Which excitation classes a density-matrix bound needs: singlet ScCl, (8e, 9o)

The bond length is set to 2.23 Å. H is the Coulomb Hamiltonian of 8 electrons in the 9 natural orbitals of a ¹A₁ CASSCF/def2-TZVP solution, with 15 inner orbitals (9 a₁, 3 b₁, 3 b₂) kept full. This finite model is defined by its integrals in double precision, and its lower bounds say nothing about the continuum.

Orbitals (C2v labels; main atomic weights; outer means beyond the valence shells):
1 (b₁), 2 (b₂): Cl 3pπ
3 (a₁): Cl 3pσ
4 (a₁): σ on Sc; Sc 4s 68%, Sc 3d 28%
5 (a₁): σ on Sc; Sc 3d 57%, Sc 4s 16%, non-valence 18%
6 (b₁), 7 (b₂): outer Cl dπ
8 (a₁): outer Cl dσ
9 (a₂): outer Cl dδ

The determinant Φ with occupations |222200000⟩ lies at −1219.3033 hartree. E is H's lowest singlet eigenvalue, in millihartree (mEh) from there, and −E will be called the correlation energy. If operators are sorted by whether each index is filled or empty in Φ, which classes tighten the lower bound?

Energy bounds are rounded outwards (lower ones down, upper ones up). The gaps and percentages that follow come from the printed numbers.

⟨H⟩ is linear in the one- and two-electron density matrices (the moments), so its minimum under conditions that every state obeys is a lower bound, here certified in interval arithmetic. The minimizing moments are called the optimum. With annihilators a, occupations n = a†a and their total N, ⟨B†B⟩ ≥ 0 for any linear combination B of monomials aa (D), a†a† (Q) or a†a (G). For aaa (T1) or a†aa (T2), the three-electron terms cancel in ⟨B†B + BB†⟩ ≥ 0. The moments are spin-invariant, and obey the sum rules ⟨X(N − 8)⟩ = ⟨XS_z⟩ = 0 for X = 1 or a†a.

Full CI (1,380 ¹A₁ functions) gives a state Ψ with the leading weights |222200000⟩ 0.893, |222020000⟩ 0.065, |121201010⟩ 0.0042, |211200110⟩ 0.0042, |112201100⟩ 0.0036, |121200101⟩ 0.0030 and occupations 1.974, 1.974, 1.966, 1.863, 0.138, 0.023, 0.023, 0.020, 0.018. Ψ proves E ≤ −94.164 and is numerically exact, so a lower bound's gap to that is its own slack. DQG gives E ≥ −110.04 in 0.2 s, a gap of 15.876 mEh, or 17% of the correlation energy.

Write o for an annihilator on the filled orbitals 1, 2, 3 and 4, and v for one on the empty 5, 6, 7, 8 and 9. The column Φ has ⟨B†B⟩, or ⟨B†B + BB†⟩, in Φ for a monomial B on distinct spin orbitals. Moments are uncertified. Barring one class of monomials from the B of DQG gives:
class | monomials | Φ | E ≥ without it | factor on the gap
oo (D) | C(8,2) = 28 | 1 | −115.0 | ×1.31
ov (D) | 8×10 = 80 | 0 | −117.6 | ×1.48
vv (D) | C(10,2) = 45 | 0 | −115.8 | ×1.36
o†o† (Q) | C(8,2) = 28 | 0 | −114.10 | ×1.26
o†v† (Q) | 8×10 = 80 | 0 | −110.27 | ×1.01
v†v† (Q) | C(10,2) = 45 | 1 | −114.05 | ×1.25
o†o (G) | 8×8 = 64 | 0 | −249.5 | ×9.78
o†v (G) | 8×10 = 80 | 0 | −409 | ×19.8
v†o (G) | 10×8 = 80 | 1 | −387 | ×18.4
v†v (G) | 10×10 = 100 | 0 | −312 | ×13.7

Without ov, the optimum violates D, for example on orbitals 1 [Cl 3pπ], 3 [Cl 3pσ], 6 [outer Cl dπ] and 8 [outer Cl dσ]. Take B₁ = a₈↓a₁↑ and B₂ = a₆↑a₃↓.
rounded mean of | Ψ | optimum
B₁†B₁ = n₁↑n₈↓ | 0.008 | 0.006
B₂†B₂ = n₃↓n₆↑ | 0.008 | 0.003
B₁†B₂ = a†₁↑a†₈↓a₆↑a₃↓ | 0.006 | 0.009
In the last column the cross term's size exceeds the Cauchy–Schwarz limit √(0.006×0.003) = 0.004. For B = B₁ − B₂, ⟨B†B⟩ = 0.006 + 0.003 − 2×0.009 = −0.009, against 0.004 in Ψ.

Without o†o†, the optimum violates Q, for example on orbitals 2 [Cl 3pπ] and 4, 5 [σ on Sc]. Take B₁ = a†₅↑a†₅↓, B₂ = a†₄↑a†₄↓ and B₃ = a†₂↑a†₂↓.
rounded mean of | Ψ | optimum
B₁†B₁ = (1−n₅↑)(1−n₅↓) = 1 − n₅↑ − n₅↓ + n₅↑n₅↓ | 0.929 | 0.924
B₂†B₂ = (1−n₄↑)(1−n₄↓) = 1 − n₄↑ − n₄↓ + n₄↑n₄↓ | 0.068 | 0.072
B₃†B₃ = (1−n₂↑)(1−n₂↓) = 1 − n₂↑ − n₂↓ + n₂↑n₂↓ | 0.005 | 0.010
B₁†B₂ = a₅↓a₅↑a†₄↑a†₄↓ = a†₄↑a†₄↓a₅↓a₅↑ | −0.250 | −0.252
B₁†B₃ = a₅↓a₅↑a†₂↑a†₂↓ = a†₂↑a†₂↓a₅↓a₅↑ | −0.002 | 0.000
B₂†B₃ = a₄↓a₄↑a†₂↑a†₂↓ = a†₂↑a†₂↓a₄↓a₄↑ | 0.000 | −0.024
For B = B₁ + 3B₂ + 3B₃, the last column gives ⟨B†B⟩ = 0.924 + 9×0.072 + 9×0.010 − 6×0.252 + 6×0.000 − 18×0.024 = −0.282, against 0.074 in Ψ.

Without o†v, the optimum violates G, for example on orbitals 1 [Cl 3pπ], 4, 5 [σ on Sc] and 6 [outer Cl dπ]. Take B₁ = a†₅↓a₄↓, B₂ = a†₄↑a₅↑ and B₃ = a†₁↑a₆↑.
rounded mean of | Ψ | optimum
B₁†B₁ = n₄↓(1−n₅↓) = n₄↓ − n₄↓n₅↓ | 0.931 | 0.832
B₂†B₂ = (1−n₄↑)n₅↑ = n₅↑ − n₄↑n₅↑ | 0.068 | 0.134
B₃†B₃ = (1−n₁↑)n₆↑ = n₆↑ − n₁↑n₆↑ | 0.007 | 0.068
B₁†B₂ = a†₄↓a₅↓a†₄↑a₅↑ = a†₄↑a†₄↓a₅↓a₅↑ | −0.250 | −0.298
B₁†B₃ = a†₄↓a₅↓a†₁↑a₆↑ = −a†₁↑a†₄↓a₆↑a₅↓ | 0.008 | 0.199
B₂†B₃ = a†₅↑a₄↑a†₁↑a₆↑ = −a†₁↑a†₅↑a₆↑a₄↑ | −0.004 | 0.020
For B = B₁ + 2B₂ − 2B₃, the last column gives ⟨B†B⟩ = 0.832 + 4×0.134 + 4×0.068 − 4×0.298 − 4×0.199 − 8×0.020 = −0.508, against 0.231 in Ψ.

Now add one three-index class to DQG. An eigenvalue is the least value of a condition's mean square over B with coefficients of norm 1, here at the DQG optimum (– if above −10⁻⁵).
class | monomials | Φ | eigenvalue | E ≥ | gap closed
ooo (T1) | C(8,3) = 56 | 1 | – | −110.04 | 0%
oov (T1) | C(8,2)×10 = 280 | 0 | −0.0044 | −107.52 | 16%
ovv (T1) | 8×C(10,2) = 360 | 0 | −0.0049 | −106.94 | 20%
vvv (T1) | C(10,3) = 120 | 1 | – | −110.04 | 0%
o†oo (T2) | 8×C(8,2) = 224 | 0 | −0.0043 | −109.97 | 0.4%
o†ov (T2) | 8×8×10 = 640 | 0 | −0.0058 | −107.86 | 14%
o†vv (T2) | 8×C(10,2) = 360 | 1 | – | −110.04 | 0%
v†oo (T2) | 10×C(8,2) = 280 | 1 | – | −110.04 | 0%
v†ov (T2) | 10×8×10 = 800 | 0 | −0.0064 | −105.30 | 30%
v†vv (T2) | 10×C(10,2) = 450 | 0 | −0.0011 | −110.02 | 0.1%

Within v†ov, the DQG optimum violates T2, for example on orbitals 1 [Cl 3pπ], 5 [σ on Sc] and 6 [outer Cl dπ]. For B = a†₅↑a₆↑a₁↑ (braces are anticommutators), {B†, B} = n₁↑(1−n₅↑)n₆↑ + (1−n₁↑)n₅↑(1−n₆↑) = n₅↑ − n₁↑n₅↑ + n₁↑n₆↑ − n₅↑n₆↑ has the mean 0.004 in Ψ, but −0.002 in that optimum. Alone, this inequality gains next to nothing.

Two classes in the same B also bring their cross terms. The best six of the 21 pairs within T1 or T2:
pair | their separate shares | E ≥ | gap closed
o†vv with v†ov | 0% and 30% | −98.62 | 72%
o†oo with v†ov | 0.4% and 30% | −100.53 | 60%
o†ov with v†vv | 14% and 0.1% | −101.93 | 51%
oov with vvv | 16% and 0% | −102.67 | 46%
o†ov with v†ov | 14% and 30% | −103.88 | 39%
oov with ovv | 16% and 20% | −104.11 | 37%

Across o†vv and v†ov, the DQG optimum violates T2, for example on orbitals 1, 2 [Cl 3pπ], 6, 7 [outer Cl dπ] and 9 [outer Cl dδ]. Take B₁ = a†₁↓a₉↑a₇↑ and B₂ = a†₆↓a₉↑a₂↑.
rounded mean of | Ψ | DQG
{B₁†, B₁} = (1−n₁↓)n₇↑n₉↑ + n₁↓(1−n₇↑)(1−n₉↑) = n₁↓ − n₁↓n₇↑ − n₁↓n₉↑ + n₇↑n₉↑ | 0.9729 | 0.9756
{B₂†, B₂} = n₂↑(1−n₆↓)n₉↑ + (1−n₂↑)n₆↓(1−n₉↑) | 0.0059 | 0.0013
{B₁†, B₂} = −[n₉↑ + (1−n₉↑)]a†₆↓a†₇↑a₂↑a₁↓ = −a†₆↓a†₇↑a₂↑a₁↓ | −0.0356 | −0.0493
In the last column the cross term's size exceeds the Cauchy–Schwarz limit √(0.9756×0.0013) = 0.0356. For B = B₁ + 14B₂, ⟨B†B + BB†⟩ = 0.9756 + 196×0.0013 − 28×0.0493 = −0.1500, against 1.1325 in Ψ. Alone, this 2×2 block gives E ≥ −110.00, closing 0.3% of the gap.

Across o†oo and v†ov, the DQG optimum violates T2, for example on orbitals 1 [Cl 3pπ], 3 [Cl 3pσ], 4 [σ on Sc], 6 [outer Cl dπ] and 8 [outer Cl dσ]. Take B₁ = a†₈↑a₆↑a₄↑ and B₂ = a†₃↑a₄↑a₁↑.
rounded mean of | Ψ | DQG
{B₁†, B₁} = n₄↑n₆↑(1−n₈↑) + (1−n₄↑)(1−n₆↑)n₈↑ = n₈↑ + n₄↑n₆↑ − n₄↑n₈↑ − n₆↑n₈↑ | 0.0101 | 0.0098
{B₂†, B₂} = n₁↑(1−n₃↑)n₄↑ + (1−n₁↑)n₃↑(1−n₄↑) | 0.0145 | 0.0002
{B₁†, B₂} = −[n₄↑ + (1−n₄↑)]a†₃↑a†₆↑a₈↑a₁↑ = −a†₃↑a†₆↑a₈↑a₁↑ | −0.0054 | −0.0064
In the last column the cross term's size exceeds the Cauchy–Schwarz limit √(0.0098×0.0002) = 0.0014. For B = B₁ + 2B₂, ⟨B†B + BB†⟩ = 0.0098 + 4×0.0002 − 4×0.0064 = −0.0150, against 0.0465 in Ψ. Alone, this 2×2 block gives E ≥ −110.02, closing 0.1% of the gap.

From the best pair, classes are added according to the eigenvalue that they expose at the last optimum.
added | eigenvalue | spin-adapted operators | E ≥ | gap over −E | DQG gap closed | seconds
o†vv, v†ov | −0.0095 | 440 | −98.62 | 4.7% | 72% | 0.5
o†oo | −0.0069 | 528 | −96.130 | 2.1% | 88% | 0.6
o†ov | −0.0019 | 768 | −95.490 | 1.4% | 92% | 1.4
v†oo | −0.00038 | 878 | −95.336 | 1.2% | 93% | 1.7
v†vv | −0.00020 | 1053 | −94.428 | 0.28% | 98% | 2.8
ooo, oov, ovv, vvv | not calculated | 1377 | −94.423 | 0.28% | 98% | 3.2

With 32% of the operators, o†vv and v†ov bring 73% of what all of T1 and T2 bring.